Bottom of the lowest band, from local energies, in a tetragonal lattice with space group P4₂/mnm

A particle in the infinite continuum has H = −∇² + V, where

V = 3 C₁ − C₂
C₁ = sin x sin y cos z
C₂ = cos 2x cos y cos z + cos x cos 2y cos z

The coordinates are the phases bᵢ·r of the cell's reciprocal basis, so ∇² = ∂x² + ∂y² + 1.5∂z², with energies in units of ħ²b₁²/2m. Reciprocal vectors G = (h, j, l) have integer entries, and |G|² = h² + j² + 1.5l². Bound the least energy E₀, which is measured from V's mean.

Bounds are rounded outwards (lower ones down, upper ones up). Percentages come from the printed numbers.

Term by term V ≥ −(3×1 + 1×2) = −5, and subdividing the cell proves V ≥ v = −3.26. To improve on E₀ ≥ −3.26, write H = (∇ + ∇S)†·(∇ + ∇S) + ε, with S real and periodic. Here ε = V + ∇²S − |∇S|² is the local energy of exp(−S). The first term is nonnegative and annihilates exp(−S), so min ε ≤ E₀ ≤ max ε (Barta).

Build S from C₁ and C₂. Each symmetrized wave C below has −∇²C = tC, so its coefficient in ∇Cᵢ·∇Cⱼ is that in CᵢCⱼ times (tᵢ + tⱼ − t)/2.

wave | t | size at most
C₁ | 3.5 | 1
C₂ | 6.5 | 2
C₃ = cos x cos y | 2 | 1
C₄ = cos 2x + cos 2y | 4 | 2
C₅ = sin 2x sin y + sin x sin 2y | 5 | 2
C₆ = cos 2z | 6 | 1
C₇ = cos 2x cos 2y | 8 | 1
C₈ = cos x cos y cos 2z | 8 | 1
C₉ = cos 3x cos y + cos x cos 3y | 10 | 2
C₁₀ = cos 2x cos 2z + cos 2y cos 2z | 10 | 2
C₁₁ = sin 2x sin y cos 2z + sin x sin 2y cos 2z | 11 | 2
C₁₂ = sin 3x sin 2y + sin 2x sin 3y | 13 | 2
C₁₃ = cos 2x cos 2y cos 2z | 14 | 1
C₁₄ = cos 4x + cos 4y | 16 | 2
C₁₅ = cos 3x cos y cos 2z + cos x cos 3y cos 2z | 16 | 2
C₁₆ = cos 3x cos 3y | 18 | 1
C₁₇ = sin 3x sin 2y cos 2z + sin 2x sin 3y cos 2z | 19 | 2
C₁₈ = cos 4x cos 2y + cos 2x cos 4y | 20 | 2
C₁₉ = cos 4x cos 2z + cos 4y cos 2z | 22 | 2
C₂₀ = cos 3x cos 3y cos 2z | 24 | 1
C₂₁ = cos 4x cos 2y cos 2z + cos 2x cos 4y cos 2z | 26 | 2

C₁² = 1/8 − (1/8) C₄ + (1/8) C₆ + (1/8) C₇ − (1/8) C₁₀ + (1/8) C₁₃, so |∇C₁|² = 7/16 − (3/16) C₄ + (1/16) C₆ − (1/16) C₇ + (3/16) C₁₀ − (7/16) C₁₃
C₁C₂ = −(1/8) C₅ − (1/8) C₁₁ + (1/8) C₁₂ + (1/8) C₁₇, so ∇C₁·∇C₂ = −(5/16) C₅ + (1/16) C₁₁ − (3/16) C₁₂ − (9/16) C₁₇
C₂² = 1/4 + (1/4) C₃ + (1/8) C₄ + (1/4) C₆ + (1/4) C₈ + (1/4) C₉ + (1/8) C₁₀ + (1/8) C₁₄ + (1/4) C₁₅ + (1/4) C₁₆ + (1/8) C₁₈ + (1/8) C₁₉ + (1/4) C₂₀ + (1/8) C₂₁, so |∇C₂|² = 13/8 + (11/8) C₃ + (9/16) C₄ + (7/8) C₆ + (5/8) C₈ + (3/8) C₉ + (3/16) C₁₀ − (3/16) C₁₄ − (3/8) C₁₅ − (5/8) C₁₆ − (7/16) C₁₈ − (9/16) C₁₉ − (11/8) C₂₀ − (13/16) C₂₁

For S = s₁C₁ + s₂C₂, ε has mean −0.4375 s₁² − 1.625 s₂², and its terms include C₁ times 3 − 3.5 s₁ and C₂ times −1 − 6.5 s₂.

The coefficients 6/7 and −2/13 would make ∇²S cancel V. Tuned for a term-by-term estimate, S = 0.81 C₁ − 0.15 C₂ gives
ε = −0.32360625 + 0.165 C₁ − 0.025 C₂ − 0.0309375 C₃ + 0.1103625 C₄ − 0.0759375 C₅ − 0.06069375 C₆ + 0.04100625 C₇ − 0.0140625 C₈ − 0.0084375 C₉ − 0.1272375 C₁₀ + 0.0151875 C₁₁ − 0.0455625 C₁₂ + 0.28704375 C₁₃ + 0.00421875 C₁₄ + 0.0084375 C₁₅ + 0.0140625 C₁₆ − 0.1366875 C₁₇ + 0.00984375 C₁₈ + 0.01265625 C₁₉ + 0.0309375 C₂₀ + 0.01828125 C₂₁.
The waves add up to at most 1.8395 in size, so E₀ ≥ −2.164.

Tuned for the true minimum, S = 0.67 C₁ − 0.13 C₂ gives
ε = −0.22385625 + 0.655 C₁ − 0.155 C₂ − 0.0232375 C₃ + 0.0746625 C₄ − 0.0544375 C₅ − 0.04284375 C₆ + 0.02805625 C₇ − 0.0105625 C₈ − 0.0063375 C₉ − 0.0873375 C₁₀ + 0.0108875 C₁₁ − 0.0326625 C₁₂ + 0.19639375 C₁₃ + 0.00316875 C₁₄ + 0.0063375 C₁₅ + 0.0105625 C₁₆ − 0.0979875 C₁₇ + 0.00739375 C₁₈ + 0.00950625 C₁₉ + 0.0232375 C₂₀ + 0.01373125 C₂₁.
Subdivision proves −0.883 ≤ ε ≤ 0.69 everywhere.

Since min ε is concave in S, it can be maximized numerically, and then proved by subdivision. The listed waves join S in order of their terms' sizes in the last ε above. The shortfall is measured from the upper end of −0.3700 ≤ E₀ ≤ −0.3699, which Ritz's method and a Schur complement give in 622 fully symmetric functions (the ground state is positive, so it has that symmetry).

waves in S | rounded coefficients of C₁, C₂ | E₀ ≥ | relative shortfall | time
C₁ and C₂ | 0.68, −0.14 | −0.883 | 139% | 0.1 s
+ C₁₃, C₁₇ | 0.82, −0.14 | −0.632 | 71% | 0.99 s
+ C₄, C₅, C₁₀ | 0.83, −0.13 | −0.556 | 50% | 1.3 s
+ C₃, C₆, C₇, C₁₂, C₂₁ | 0.82, −0.14 | −0.488 | 32% | 0.6 s
+ C₈, C₉, C₁₁, C₁₄, C₁₅, C₁₆, C₁₈, C₁₉, C₂₀ | 0.82, −0.15 | −0.458 | 24% | 0.8 s
+ 21 more from the previous row's ε | 0.85, −0.15 | −0.385 | 4.1% | 1.8 s

The dual of the first row minimizes the energy over densities subject only to the uncertainty relation ⟨−∇²⟩ ≥ (49/16) ⟨C₁⟩²/⟨7/16 − (3/16) C₄ + (1/16) C₆ − (1/16) C₇ + (3/16) C₁₀ − (7/16) C₁₃⟩ and those for other mixtures of C₁ and C₂. These means are uncertified:

mean of | relaxed density | ground state
C₁ | −0.44 | −0.23
C₂ | 0.13 | 0.07
−∇² | 0.58 | 0.39

Second-order perturbation theory gives −3²×(1/8)/3.5 − 1²×(1/4)/6.5 ≈ −0.3599, which is provably too high, by about 2.7% of |E₀|.